A two-dimensional donor in a disc with a magnetic field and a flux line: Temple and Lehmann bounds

In effective atomic units, H = ½(−i∇ + A)² − 2/r acts in the 2D continuum region r < 4, with ψ = 0 at r = 4. The vector potential A_φ = 0.05r + 0.25/r describes a uniform field B = 0.1 and a line of 0.25 flux quanta at the centre. States go as e^(imφ). The wave function is regular at r = 0. Enclose E, the lowest level with m = −3. Levels are counted within that sector.

Bounds, including intermediate ones, are rounded outwards (lower ones down, upper ones up). Gaps and percentages come from the printed numbers.

If E < ρ ≤ E₂, the second level, then (H − E)(H − ρ) ≥ 0. That gives Temple's E ≥ ⟨H⟩ − variance/(ρ − ⟨H⟩) whenever ⟨H⟩ < ρ. Here ½(m/r + A_φ)² = 3.78125/r² − 0.1375 + 0.00125r², so the kinetic energy has angular momentum 11/4. The terms −0.1375 + 0.00125r² are at least −0.1375. Removing the wall at r = 4 lowers every level, to the Coulomb level n = 11/4 + 3/2 = 17/4, so E₂ ≥ −2²/(2·4.25²) − 0.1375 ≥ −0.2483. A share 0.26 of the kinetic energy holds −2/r above its level n = 13/4, −(32/169)/0.26. The other 0.74 sees the empty cavity, whose second level exceeds 2.778, so E₂ ≥ 0.74·2.778 − (32/169)/0.26 − 0.1375 ≥ 1.189. The tangent 2/r ≤ (57/32)/r² + 32/57 turns the empty cavity's Bessel order 11/4 into 2. That function's second positive zero exceeds 8.417, so E₂ ≥ 8.417²/32 − 32/57 − 0.1375 ≥ 1.515. Rounding down, take ρ = 1.5.

Put r = 4x and write the radial function as r^(11/4) f(x). On 0 < x < 1,
  Hf = [−50x f″ − 325f′ − (800 + 220x − 32x³)f]/(1600x).
The measure is x^(13/2) dx, and f needs f(1) = 0. The first three basis functions are
  f₁ = 1 − x,  Hf₁ = −(19/64)/x + 29/80 + (11/80)x + (1/50)x² − (1/50)x³
  f₂ = x − x²,  Hf₂ = −(13/64)/x − 1/32 + (29/80)x + (11/80)x² + (1/50)x³ − (1/50)x⁴
  f₃ = x² − x³,  Hf₃ = −15/32 + (19/64)x + (29/80)x² + (11/80)x³ + (1/50)x⁴ − (1/50)x⁵
i, j | ⟨fᵢ, fⱼ⟩ | ⟨fᵢ, Hfⱼ⟩ | ⟨Hfᵢ, Hfⱼ⟩
1, 1 | 16/4845 | 72157/54083120 | ≈0.00330927697
1, 2 | 16/6783 | 1930219/1560090000 | ≈0.00396820111
2, 2 | 16/9177 | ≈0.00122014207 | ≈0.00482018104
1, 3 | 16/9177 | ≈0.00111694290 | ≈0.00442902920
2, 3 | 16/12075 | ≈0.00114617643 | ≈0.00544163070
3, 3 | 16/15525 | ≈0.00110908133 | ≈0.00621929067

Alone, f₁ has ⟨H⟩ = 216471/535808 ≈ 0.4040 and variance 0.8389. Subtracting 0.8389/1.096 ≈ 0.7654 gives E ≥ −0.362.
The 2×2 secular equation ε² − 2.67946ε + 0.501791 ≈ 0 has roots 0.20260 and 2.4769 (rounded up), so E ≤ 0.20260. Lehmann's vector, which maximizes the Temple bound, is near
  f = 5f₁ − 4f₂ = 5 − 9x + 4x²,
  Hf = −(43/64)/x + 31/16 − (61/80)x − (9/20)x² − (9/50)x³ + (2/25)x⁴,
with ⟨H⟩ ≈ 0.210352 and variance 0.025731. Subtracting 0.025731/1.2896 ≈ 0.019953 gives E ≥ 0.1903.
The 3×3 secular equation ε³ − 7.83326ε² + 11.3583ε − 1.92019 ≈ 0 has roots 0.19450, 1.6480 and 5.9909 (rounded up), so E ≤ 0.19450. Lehmann's vector is near
  f = 42f₁ − 58f₂ + 21f₃ = 42 − 100x + 79x² − 21x³,
  Hf = −(11/16)/x + 1151/160 − (577/64)x + (191/400)x² + (71/80)x³ + (79/50)x⁴ − (21/50)x⁵,
with ⟨H⟩ ≈ 0.194833 and variance 5.690e-4. Subtracting 5.690e-4/1.305 ≈ 0.000436 gives E ≥ 0.194397.

More polynomials close the gap, which is given relative to Δ = E₂ − E ≈ 1.44:
functions | Ritz upper | Temple with Ritz's vector | Lehmann lower | gap/Δ | seconds
1 | 0.41 | −0.37 | −0.37 | 0.54 | 0.001
2 | 0.203 | 0.149 | 0.191 | 0.0083 | 0.002
3 | 0.194497 | 0.194039 | 0.194397 | 6.9e-5 | 0.004
4 | 0.1944728 | 0.1944523 | 0.1944649 | 5.5e-6 | 0.004
6 | 0.19447151392 | 0.19447151332 | 0.19447151358 | 2.4e-10 | 0.009

The lower bound that each floor gives, with three functions (the last is min Hψ/ψ for a polynomial with one node):
floor | ρ | Lehmann
free atom | −0.2483 | no bound
shared kinetic energy | 1.189 | 0.1943177
inverse-square tangent | 1.515 | 0.1944028
local energy | 1.63 | 0.1944628
At ρ = 1.5, raising the lower bound from 0.194397 to 0.19447151358 closes 75% of the 3-function gap.

The sector's lowest level of H + g/r is concave in g, with slope ⟨1/r⟩. Local-energy bounds put it above 0.23762 at g = 0.1, above 0.15110 at g = −0.1 and below 0.19448 at g = 0. The two chords give 0.4314 ≤ ⟨1/r⟩ ≤ 0.4338.